The fourth electron miniband of a CdTe/CdMgTe superlattice with ten layers in 37.5 nm

At zero in-plane momentum, an electron's envelope u(z) has H = −(d/dz) p (d/dz) + V, with p = (38.1/m) meV nm² for a relative mass m. These model layers repeat without end:

layer | material | d (nm) | V (meV) | m
1 | Cd0.7Mg0.3Te | 2 | 360 | 0.12
2 | CdTe | 6 | 0 | 0.1
3 | Cd0.7Mg0.3Te | 2 | 360 | 0.12
4 | CdTe | 6 | 0 | 0.1
5 | Cd0.7Mg0.3Te | 2 | 360 | 0.12
6 | CdTe | 7 | 0 | 0.1
7 | Cd0.7Mg0.3Te | 1.5 | 360 | 0.12
8 | CdTe | 5 | 0 | 0.1
9 | Cd0.7Mg0.3Te | 1 | 360 | 0.12
10 | CdTe | 5 | 0 | 0.1

Enclose miniband 4 for all Bloch vectors, in meV.

All bounds are rounded outwards (lower ones down, upper ones up). Widths, gaps and percentages come from the printed bounds.

A free (Neumann) cut lets u jump, so it can only lower the levels. A hard (Dirichlet) one forces u = 0, and can only raise them. Neither leaves any dependence on the Bloch vector. Cutting all ten interfaces leaves boxes with levels V + p(jπ/d)², from j = 0 if free and j = 1 if hard. Here p ≈ 317.5, 381.0, 317.5, 381.0, 317.5, 381.0, 317.5, 381.0, 317.5, 381.0 and pπ²/d² ≈ 783.4, 104.5, 783.4, 104.5, 783.4, 76.74, 1393, 150.4, 3134, 150.4. Rounded outwards, the free levels start 0, 0, 0, 0, 0 and the hard ones 77, 105, 105, 151, 151.

Cutting through the middles of layers 1, 3, 5, 7 and 9 leaves five wells.

between layers | lowest free levels ≥ | lowest hard levels ≤
1 and 3 | 47.4, 183.9 | 62.3, 249.0
3 and 5 | 47.4, 183.9 | 62.3, 249.0
5 and 7 | 36.6, 145.7 | 50.5, 202.1
7 and 9 | 48.5, 212.2 | 95.0
9 and 1 | 51.2 | 90.9, 363.8

Sorted, these put miniband 4 in [48.5, 90.9] and miniband 5 above 51.2, which doesn't separate them.

Each level is certified by a count. A layer's solution with end values u and w gives ⟨H − E⟩ = a(u² + w²) − 2buw, where q = √(|E − V|/p), a = pq cot qd and b = pq/sin qd (hyperbolic if E < V). Adding these forms gives an exact Schur complement, a cyclic matrix in which neighbouring interfaces couple by −b (the last by +b if u is antiperiodic). So the levels below E number Σ ⌊qd/π⌋, over layers with E > V, plus that matrix's negative pivots (Wittrick–Williams).

By Floquet theory the bottom of miniband 4 is the fourth antiperiodic level. At E = 58.6, with p and q unrounded in the later columns:

layer | E − V | q | qd | a | b
1 | −301.4 | 0.9743 | 1.949 | 322.16 | 89.97
2 | 58.6 | 0.3922 | 2.353 | −148.49 | 210.66
3 | −301.4 | 0.9743 | 1.949 | 322.16 | 89.97
4 | 58.6 | 0.3922 | 2.353 | −148.49 | 210.66
5 | −301.4 | 0.9743 | 1.949 | 322.16 | 89.97
6 | 58.6 | 0.3922 | 2.745 | −357.06 | 387.07
7 | −301.4 | 0.9743 | 1.461 | 344.51 | 151.62
8 | 58.6 | 0.3922 | 1.961 | −61.44 | 161.56
9 | −301.4 | 0.9743 | 0.974 | 412.13 | 272.32
10 | 58.6 | 0.3922 | 1.961 | −61.44 | 161.56

From the interface before layer 1, the diagonal is 260.72, 173.67, 173.67, 173.67, 173.67, −34.90, −12.55, 283.07, 350.69, 350.69 and the corner entry 161.56. These rounded entries have pivots 261, 143, −137, 233, −17.2, 437, −356, 348, 276, 7.1, of the same signs as the exact ones, so the count is 0 + 3 = 3 and the bottom is above 58.6.

The top of miniband 4 is the fourth periodic level. At E = 60.1:

layer | E − V | q | qd | a | b
1 | −299.9 | 0.9719 | 1.944 | 321.49 | 90.20
2 | 60.1 | 0.3972 | 2.383 | −159.66 | 219.98
3 | −299.9 | 0.9719 | 1.944 | 321.49 | 90.20
4 | 60.1 | 0.3972 | 2.383 | −159.66 | 219.98
5 | −299.9 | 0.9719 | 1.944 | 321.49 | 90.20
6 | 60.1 | 0.3972 | 2.780 | −400.30 | 427.95
7 | −299.9 | 0.9719 | 1.458 | 343.92 | 151.86
8 | 60.1 | 0.3972 | 1.986 | −66.68 | 165.36
9 | −299.9 | 0.9719 | 0.972 | 411.69 | 272.52
10 | 60.1 | 0.3972 | 1.986 | −66.68 | 165.36

From the interface before layer 1, the diagonal is 254.81, 161.83, 161.83, 161.83, 161.83, −78.81, −56.38, 277.24, 345.01, 345.01 and the corner entry −165.36. These rounded entries have pivots 255, 130, −211, 200, −79.6, 23.4, −7878, 280, 247, −2.3, of the same signs as the exact ones, so the count is 0 + 4 = 4 and the top is below 60.1.

Bisecting on the same count gives the levels for each choice of cut:

cut at | bottom ≥ | top ≤ | excess over the last row's width | time
every interface | 0 | 151 | 1.1×10⁴% | –
every barrier | 48.5 | 90.9 | 2995% | 0.97 s
middle of layer 1 only | 57.10 | 60.83 | 172% | 0.2 s on average
middle of layer 2 only | 58.5 | 83.1 | 1696% | –
middle of layer 3 only | 57.13 | 60.11 | 118% | –
middle of layer 4 only | 56.6 | 83.7 | 1878% | –
middle of layer 5 only | 58.40 | 60.99 | 89% | –
middle of layer 6 only | 56.4 | 82.5 | 1805% | –
middle of layer 7 only | 58.25 | 60.54 | 67% | –
middle of layer 8 only | 58.3 | 68.8 | 666% | –
middle of layer 9 only | 57.0 | 83.3 | 1820% | –
middle of layer 10 only | 57.2 | 68.1 | 696% | –
no cut | 58.69 | 60.06 | – | 0.2 s

The free cut in layer 9 loses about 1.7 at the bottom. Adding γu² just after it and subtracting γu² just before it changes nothing in the uncut crystal, but makes the bound 58.34 at γ = −23, 58.69 at γ = −45 and 58.50 at γ = −90 meV nm. These γ are chosen from the uncut crystal's edge state, as about half, once and twice its p(du/dz)/u ≈ −45.1 there.

With no cut, the bottom is also at most 58.70 and the top at least 60.05, so the width lies in [1.35, 1.37]. Miniband 3 ends in [56.45, 56.46], so the gap below lies in [2.23, 2.25]. Miniband 5 starts in [83.65, 83.66], so the gap above lies in [23.59, 23.61].